The magnetization curve of the spin-½ Heisenberg three-leg triangular strip

Each cell n ∈ ℤ has spins aₙ, bₙ and cₙ of length ½ (ħ = 1), and

H = H₀ − h Sᶻ_total, with H₀ = Σₙ [aₙ·aₙ₊₁ + bₙ·bₙ₊₁ + cₙ·cₙ₊₁ + 2 (aₙ·bₙ + bₙ·cₙ + bₙ·aₙ₊₁ + cₙ·bₙ₊₁)].

Bound M, the ground state's Sᶻ per cell, for h ≥ 0.

Bounds on energies, M and h are rounded outwards (lower ones down, upper ones up). Widths come from the printed bounds.

Let e(h) be the ground-state energy per cell. At h = 3.5, the translates of

K = a₁·a₂ + b₁·b₂ + c₁·c₂ + 0.5 a₁·b₁ + 1.5 a₂·b₂ + 1.5 b₁·c₁ + 0.5 b₂·c₂ + 2 b₁·a₂ + 2 c₁·b₂ − 0.5 aᶻ₁ − 3 aᶻ₂ − 1.75 bᶻ₁ − 1.75 bᶻ₂ − 3 cᶻ₁ − 0.5 cᶻ₂

add up to H. The lowest sectors of K begin at −3.520 for total Sᶻ = −1 (15 states), −4.063 for 0 (20), −4.271 for 1 (15) and −4.078 for 2 (6). So e(3.5) ≥ −4.271.

Below, L ≤ e comes in the same way from clusters of up to ten spins, with the best added operator that cancels between translates. These are separate certificates, which are not printed, and L(3.5) = −4.098 improves on the bound from K. A matrix-product state with ⟨H₀⟩ ≤ ε and magnetization m (both rounded safely) gives e ≤ U = ε − hm, rounded up. Reversing all spins shows that M ≥ 0 for h > 0. A ground state at h is a trial state at h′, so (h′ − h)M ≤ U(h) − L(h′), and the best h′ on each side gives the last column. A cluster certificate proves M = 1.5 for h > 6.251.

h | ε | m | U | L | proved M
0 | −2.4068 | 0 | −2.4068 | −2.447 | within ±0.39
0.5 | −2.3467 | 0.5 | −2.5967 | −2.5984 | 0.29 to 0.51
1 | −2.3467 | 0.5 | −2.8467 | −2.8481 | 0.4966 to 0.5006
1.5 | −2.3467 | 0.5 | −3.0967 | −3.098 | 0.4983 to 0.5007
2 | −2.3467 | 0.5 | −3.3467 | −3.3479 | 0.4988 to 0.5009
2.5 | −2.3467 | 0.5 | −3.5967 | −3.5978 | 0.4991 to 0.5013
3 | −2.3467 | 0.5 | −3.8467 | −3.8478 | 0.4993 to 0.5026
3.5 | −2.3467 | 0.5 | −4.0967 | −4.098 | 0.49 to 0.66
4 | −1.2571 | 0.7883 | −4.4103 | −4.424 | 0.62 to 0.88
4.5 | −0.8223 | 0.8909 | −4.8313 | −4.849 | 0.81 to 0.98
5 | −0.3077 | 1 | −5.3077 | −5.321 | 0.917 to 1.010
5.5 | −0.3077 | 1 | −5.8077 | −5.8137 | 0.973 to 1.019
6 | 0.1525 | 1.0768 | −6.3083 | −6.3169 | 0.98 to 1.39
6.5 | 2.75 | 1.5 | −7 | −7 | 1.5

The trial energy −2.3467 − 0.5h exceeds L(0.5) by at most 0.0017 and L(3.5) by at most 0.0013, so 0.5 − 0.0017/(h − 0.5) ≤ M ≤ 0.5 + 0.0013/(3.5 − h) in between. For 1.25 ≤ h ≤ 2.75, this keeps M within 0.4977 to 0.5018, where 1/2 is 1/3 of saturation. The trial state at h = 0.5 has, averaged over n, ⟨aᶻₙ⟩ = 0.366, ⟨bᶻₙ⟩ = −0.233, ⟨cᶻₙ⟩ = 0.366, ⟨aₙ·aₙ₊₁⟩ = 0.180, ⟨bₙ·bₙ₊₁⟩ = 0.128, ⟨cₙ·cₙ₊₁⟩ = 0.180, ⟨aₙ·bₙ⟩ = −0.354, ⟨bₙ·cₙ⟩ = −0.354, ⟨bₙ·aₙ₊₁⟩ = −0.354 and ⟨cₙ·bₙ₊₁⟩ = −0.354.

The trial energy −0.3077 − h exceeds L(4.5) by at most 0.0413 and L(6) by at most 0.0092, so 1 − 0.0413/(h − 4.5) ≤ M ≤ 1 + 0.0092/(6 − h) in between. For 5.125 ≤ h ≤ 5.375, this keeps M within 0.933 to 1.015, where 1 is 2/3 of saturation. The trial state at h = 5 has, averaged over n, ⟨aᶻₙ⟩ = 0.440, ⟨bᶻₙ⟩ = 0.119, ⟨cᶻₙ⟩ = 0.440, ⟨aₙ·aₙ₊₁⟩ = 0.215, ⟨bₙ·bₙ₊₁⟩ = −0.131, ⟨cₙ·cₙ₊₁⟩ = 0.215, ⟨aₙ·bₙ⟩ = −0.076, ⟨bₙ·cₙ⟩ = −0.076, ⟨bₙ·aₙ₊₁⟩ = −0.076 and ⟨cₙ·bₙ₊₁⟩ = −0.076.

At h = 2, the rows 0.5 and 3.5 give (−2.5984 + 3.3467)/1.5 ≤ M ≤ (−3.3467 + 4.098)/1.5. That interval depends on the cluster (a run of sites in the order a₁, b₁, c₁, a₂, …) as follows.

best of up to three clusters of each length, by the sum of both L | L(0.5) | L(3.5) | M(2) | width, as a part of saturation | time
b₁…a₃ | −2.675 | −4.172 | 0.44 to 0.56 | 8.0% | 0.1 s
b₁…b₃ | −2.627 | −4.123 | 0.479 to 0.518 | 2.6% | 0.2 s
a₁…b₃ | −2.609 | −4.108 | 0.491 to 0.508 | 1.1% | 0.5 s
b₁…a₄ | −2.6021 | −4.1021 | 0.4964 to 0.5036 | 0.48% | 1 s
first table (up to 10 spins) | −2.5984 | −4.098 | 0.4988 to 0.5009 | 0.14% | 12 s

The rounded table can't prove an exactly flat plateau, but it limits how wide one can be. A state of magnetization M has ⟨H₀⟩ ≥ L + hM for every row of the first table. To be a ground state it must lie at or below every trial energy, which is possible only between the fields listed here for chosen values of M.

M | ⟨H₀⟩ ≥ | lowest h | highest h
0 | −2.447 | 0 | (−2.3467 + 2.447)/0.5 ≤ 0.21
1/2 | −2.3478 | (−2.3478 + 2.4068)/0.5 ≥ 0.11 | (−1.2571 + 2.3478)/(0.7883 − 0.5) ≤ 3.79
1 | −0.3137 | (−0.3137 + 0.8223)/(1 − 0.8909) ≥ 4.66 | (0.1525 + 0.3137)/(1.0768 − 1) ≤ 6.08